Bounds on ground-state correlations in the Hubbard model on the decorated honeycomb lattice at n = 1

Spin-½ electrons move on an infinite two-dimensional lattice with sites A, B, C, D and E in each cell. Each cell's bonds, with the far end's cell offset in brackets, are A–C, B–C, B–D, B–E, D–A(1,0), E–A(0,1). Coordination numbers are 3 for A and B, and 2 for C, D and E.

  H = −Σ_bonds t T_ij + Σ_sites (U/2) q_i²,

with T_ij = Σ_σ (c†_iσ c_jσ + h.c.) and q_i = n_i − 1. Here t = 1 and U = 2. There is n = 1 electron per site, and e is the ground-state energy per site. What can be proved about ⟨q(C00)²⟩ and ⟨T(A00,C00)⟩ and about other local means, in any ground state averaged over the translations and point symmetries of H? Sites are named by position, so B10 is site B of cell (1,0).

Bounds and proved ranges are rounded outwards (lower ends down, upper ends up). Percentages and ratios come from the printed numbers.

Averaging also over spin rotations and the particle–hole symmetry changes none of the means bounded here. The state's expectation values (moments) have the given density, and obey four more kinds of constraint. Minimizing and maximizing a mean over all symmetric moments that do so is a semidefinite program, whose dual certifies the range.

Positivity: ⟨O†O⟩ ≥ 0 for every O on one bond, and for all linear combinations of the following. Operators are taken from windows: those of radius 0 to 4, counted in bonds, around the sites A00 C00 hold 2, 5, 9, 15 and 23 sites. The largest supplies c_i; b_i. That of radius 3 supplies S_i; {n_i, n_i²}; c_i c_i; c†_i c_j; c_i c_j; q_i c_j; S_i c_j; c†_i c_j c_j; S_i S_j. Here a pair i, j is a bond; b_iσ = (2n_i,−σ − 1)c_iσ; S is the spin. Adjoints and all spin components are included. Positivity is also imposed for all O on the sites B00 C00 D00 E00. These involve 839 moments and give e ≥ −0.9321.

Energy: a ground state lies below every trial state. Uncorrelated sites, filled at random so as to minimize just the on-site terms, have energy 0. A Hartree–Fock state (local spins up to 0.26, a net spin of 0.10 per site) gives e ≤ −0.8619. Separate strips holding 17/18 of the bonds, in matrix-product states of bond dimension 120, give e ≤ −0.8557. So the moments' energy is held below −0.8619.

Stationarity: ⟨[H, O]⟩ = 0 for every number-conserving O. A search among O of low degree gave 24 independent equations with no new moments, raising the bound to −0.9313. Examples follow. We write P_ij = c†_i↑ c†_i↓ c_j↓ c_j↑ + h.c., X_ij = Σ_σ (c†_iσ c_jσ + h.c.)(n_i,−σ − ½), Y_ij = Σ_σ (c†_iσ c_jσ + h.c.)(n_i,−σ − n_j,−σ)², S_ij = ½ c†_i σ c_j + h.c. (σ being the Pauli matrices) and R_kij = c†_k↑ c†_k↓ (c_i↓ c_j↑ + c_j↓ c_i↑) + h.c.
O = Σ_σ (n_i,−σ − ½) c†_iσ c_jσ − h.c., with i = C10, j = A10, gives after merging equivalent terms
  −1 + 2⟨q(C10)²⟩ − ⟨q(A10) q(C10)⟩ + 4⟨S(A10)·S(C10)⟩ + 2⟨P(A10,C10)⟩ + ⟨Y(A10,C10)⟩ + 2⟨X(D00,C10)⟩ − 0.5⟨q(C10) T(A10,B10)⟩ + 2⟨S(C10)·S(A10,B10)⟩ + ⟨R(C10,A10,B10)⟩ = 0.
Without stationarity, the moments found at the lowest and highest ⟨q(C00)²⟩ make it −0.93 and 0.54.
O = Σ_σ (n_i,−σ − ½) c†_iσ c_jσ − h.c., with i = A10, j = C10, gives after merging equivalent terms
  −1 + 2⟨q(A10)²⟩ + ⟨X(A10,B10)⟩ − ⟨q(A10) q(C10)⟩ + 4⟨S(A10)·S(C10)⟩ + 2⟨P(A10,C10)⟩ + ⟨Y(A10,C10)⟩ − ⟨q(A10) T(D00,C10)⟩ + 4⟨S(A10)·S(D00,C10)⟩ + 2⟨R(A10,D00,C10)⟩ = 0.
Without stationarity, the moments found at the lowest and highest ⟨q(C00)²⟩ make it −0.66 and 0.16.

Stability: the state is a ground state of H − μN for some chemical potential μ, so ⟨O†[H − μN, O]⟩ ≥ 0. This is imposed for linear combinations of one-site operators from the window of radius 3. Particle–hole symmetry allows μ = 0, so they may add or remove particles. For Hermitian O it is the sum rule ⟨[O, [H, O]]⟩ ≥ 0:
  O = q(C00) gives 2⟨T(A00,C00)⟩ ≥ 0.

The table has the proved ranges as constraints are added, and then as some are weakened again.
constraints | ⟨q(C00)²⟩ | ⟨T(A00,C00)⟩ | seconds
single bonds and energy | 0.036 to 0.851 | 0.748 to 2.000 | <0.1
positivity and energy | 0.167 to 0.452 | 0.881 to 1.097 | 4
+ stationarity | 0.237 to 0.418 | 0.944 to 1.068 | 5
+ stability | 0.237 to 0.398 | 0.945 to 1.067 | 6
no energy ceiling | 0.213 to 0.400 | 0.784 to 1.067 | 5
no energy ceiling and no stability | 0.000 to 1.000 | −1.069 to 1.069 | 4
For ⟨q(C00)²⟩, stationarity narrows the range by 36%, and stability then narrows it by 11%. With no ceiling it is 1.2 times as wide, and there stability cuts 81% of the range. For ⟨T(A00,C00)⟩, stationarity narrows the range by 43%, and stability then narrows it by 1.6%. With no ceiling it is 2.3 times as wide, and there stability cuts 87% of the range.

With all constraints, the proved ranges are these, beside uncertified values.
mean | bonds apart | proved range | best trial state
⟨q(C00)²⟩ | 0 | 0.237 to 0.398 | 0.369
⟨q(A00)²⟩ | 0 | 0.319 to 0.451 | 0.464
⟨T(A00,C00)⟩ | 1 | 0.945 to 1.067 | 1.057
⟨S(A00)·S(C00)⟩ | 1 | −0.242 to −0.097 | −0.139
⟨S(C00)·S(D00)⟩ | 2 | −0.149 to 0.159 | 0.069
⟨S(A00)·S(B00)⟩ | 2 | −0.173 to 0.180 | 0.019
⟨q(A00) q(C00)⟩ | 1 | −0.161 to −0.052 | −0.140
⟨q(A00) q(B00)⟩ | 2 | −0.117 to 0.093 | −0.002
⟨q(C00) q(D00)⟩ | 2 | −0.094 to 0.099 | −0.012
⟨P(A00,C00)⟩ | 1 | 0.058 to 0.145 | 0.140

The sign of the spin correlation is antiferromagnetic for ⟨S(A00)·S(C00)⟩, and left open for ⟨S(C00)·S(D00)⟩ and ⟨S(A00)·S(B00)⟩. The best trial state, which need not be stationary or stable, lies outside the range for ⟨q(A00)²⟩. The energy itself is known to 8.1% of the 0.8619 gained over the uncorrelated sites: −0.9313 ≤ e ≤ −0.8619.